Flux 0 or π in the spinless t–V model on a chain with four-rings and three sites per cell

Spinless fermions move on an infinite one-dimensional lattice with sites A, B and C in each cell. Each cell's bonds, with the far end's cell offset in brackets, are of four types:
  α: A–C
  β: B–C
  γ: A–B(1), B–A(1)
  δ: B–B(1)
Coordination numbers are 3 for A, 5 for B, and 2 for C.

  H = Σ_bonds [−t T_ij + V n_i n_j],

with T_ij = c†_i c_j + h.c. and n_i = c†_i c_i. Here t = 1 and V = −1. In a second model t has the opposite sign on B–C, in every cell. Which has the lower ground-state energy per site e, at n = 1/6, 1/3, 1/2, 2/3 and 5/6 fermions per site?

Bounds are rounded outwards (lower ones down, upper ones up), and a tiny safety margin can shift even round values. Gaps come from the printed numbers.

Only the product of signs around a ring matters. The mean diagonal element of the k-th power of the matrix −t_ij sums closed walks of k steps. For k = 2 to 6 it is 10/3, 0, 30, 0 and 1018/3 in the first model, and 10/3, 0, 58/3, 0 and 442/3 in the second, so rings of four sites tell them apart.

Lower bounds come from Anderson's argument. In a symmetry-averaged state equivalent terms have equal means, so one cell of H − μ Σ n_i has the same mean as any cluster operator h with the same total coefficient for each type of term. That mean is at least the lowest level of h over all particle numbers. In the second model the symmetries may change signs of c, so within a type a hopping on a reversed bond counts with a minus sign. The coefficients are optimized on the sites A0 B0 A1 B1 C1 B2, and then on A0 B0 A1 B1 C1 A2 B2 C2 A3 B3 C3 A4 B4, there with T_ij and n_i n_j allowed on further pairs, in 4 s a point. Sites are named by position, so B1 is site B of cell 1. Upper bounds are from matrix-product states of bond dimension up to 56. The gap between the two is given relative to the energy that the upper bound gains over uncorrelated sites, filled at random.

For the first model at n = 1/2, with sites numbered from 1 as listed, the coefficients on six sites, at μ = −1.72, round to
  h = −T_35 − T_45 − 0.31 T_14 − 1.69(T_23 + T_36)/2 − (T_24 + T_46)/2 − n_3 n_5 − n_4 n_5 − 0.42 n_1 n_4 − 1.58(n_2 n_3 + n_3 n_6)/2 − (n_2 n_4 + n_4 n_6)/2 + 0.23 n_1 + 1.49 n_3 + 1.08(n_2 + n_6)/2 + 0.64 n_4 + 1.72 n_5.
With 0, 1, 2, … fermions the lowest levels are about 0.00, −0.951, −0.964, −0.965, −0.960, −0.961, 0.16. The proved minimum gives e ≥ [−0.9647 − 1.72 × 1.5]/3 ≥ −1.1816. A separate certificate, not shown, has less rounded coefficients, and its own minimum over all particle numbers gives −1.1812.

For the second, the coefficients on six sites, at μ = −1.76, round to
  h = −T_35 + T_45 − 0.8 T_14 − 1.2(T_23 + T_36)/2 − (T_24 + T_46)/2 − n_3 n_5 − n_4 n_5 − 0.59 n_1 n_4 − 1.41(n_2 n_3 + n_3 n_6)/2 − (n_2 n_4 + n_4 n_6)/2 + 0.34 n_1 + 1.42 n_3 + 1.24(n_2 + n_6)/2 + 0.52 n_4 + 1.76 n_5.
The levels are about 0.00, −0.79, −1.183, −1.181, −1.180, −0.52, 0.28. The proved minimum gives e ≥ [−1.1826 − 1.76 × 1.5]/3 = −1.2742. A separate certificate with less rounded coefficients gives −1.2736.

The table's other lower bounds, including all those on 13 sites, come from separate certificates that are not shown. Unless stated otherwise, what follows uses the better lower bound in each row.
n | model | lower bound, 6 sites | lower bound, 13 sites | upper bound | uncorrelated sites | gap
1/6 | first | −0.5790 | −0.5142 | −0.4970 | −0.0463 | 3.8%
1/6 | second | −0.5156 | −0.4736 | −0.4603 | −0.0463 | 3.2%
1/3 | first | −0.8922 | −0.8386 | −0.8215 | −0.1852 | 2.7%
1/3 | second | −0.9247 | −0.8753 | −0.8623 | −0.1852 | 1.9%
1/2 | first | −1.1812 | −1.1335 | −1.1227 | −0.4167 | 1.5%
1/2 | second | −1.2736 | −1.1983 | −1.1860 | −0.4167 | 1.6%
2/3 | first | −1.4531 | −1.3994 | −1.3965 | −0.7407 | 0.44%
2/3 | second | −1.4674 | −1.3927 | −1.3813 | −0.7407 | 1.8%
5/6 | first | −1.6667 | −1.5924 | −1.5871 | −1.1574 | 1.2%
5/6 | second | −1.5671 | −1.5429 | −1.5334 | −1.1574 | 2.5%

The second energy minus the first lies, at
  n = 1/6: between −0.4736 + 0.4970 = 0.0234 and −0.4603 + 0.5142 = 0.0539, so the first model is lower.
  n = 1/3: between −0.8753 + 0.8215 = −0.0538 and −0.8623 + 0.8386 = −0.0237, so the second model is lower.
  n = 1/2: between −1.1983 + 1.1227 = −0.0756 and −1.1860 + 1.1335 = −0.0525, so the second model is lower.
  n = 2/3: between −1.3927 + 1.3965 = 0.0038 and −1.3813 + 1.3994 = 0.0181, so the first model is lower.
  n = 5/6: between −1.5429 + 1.5871 = 0.0442 and −1.5334 + 1.5924 = 0.059, so the first model is lower.
The 6-site bounds already decide n = 1/2 and 5/6. By continuity the two energies cross between n = 1/6 and 1/3, and between n = 1/2 and 2/3.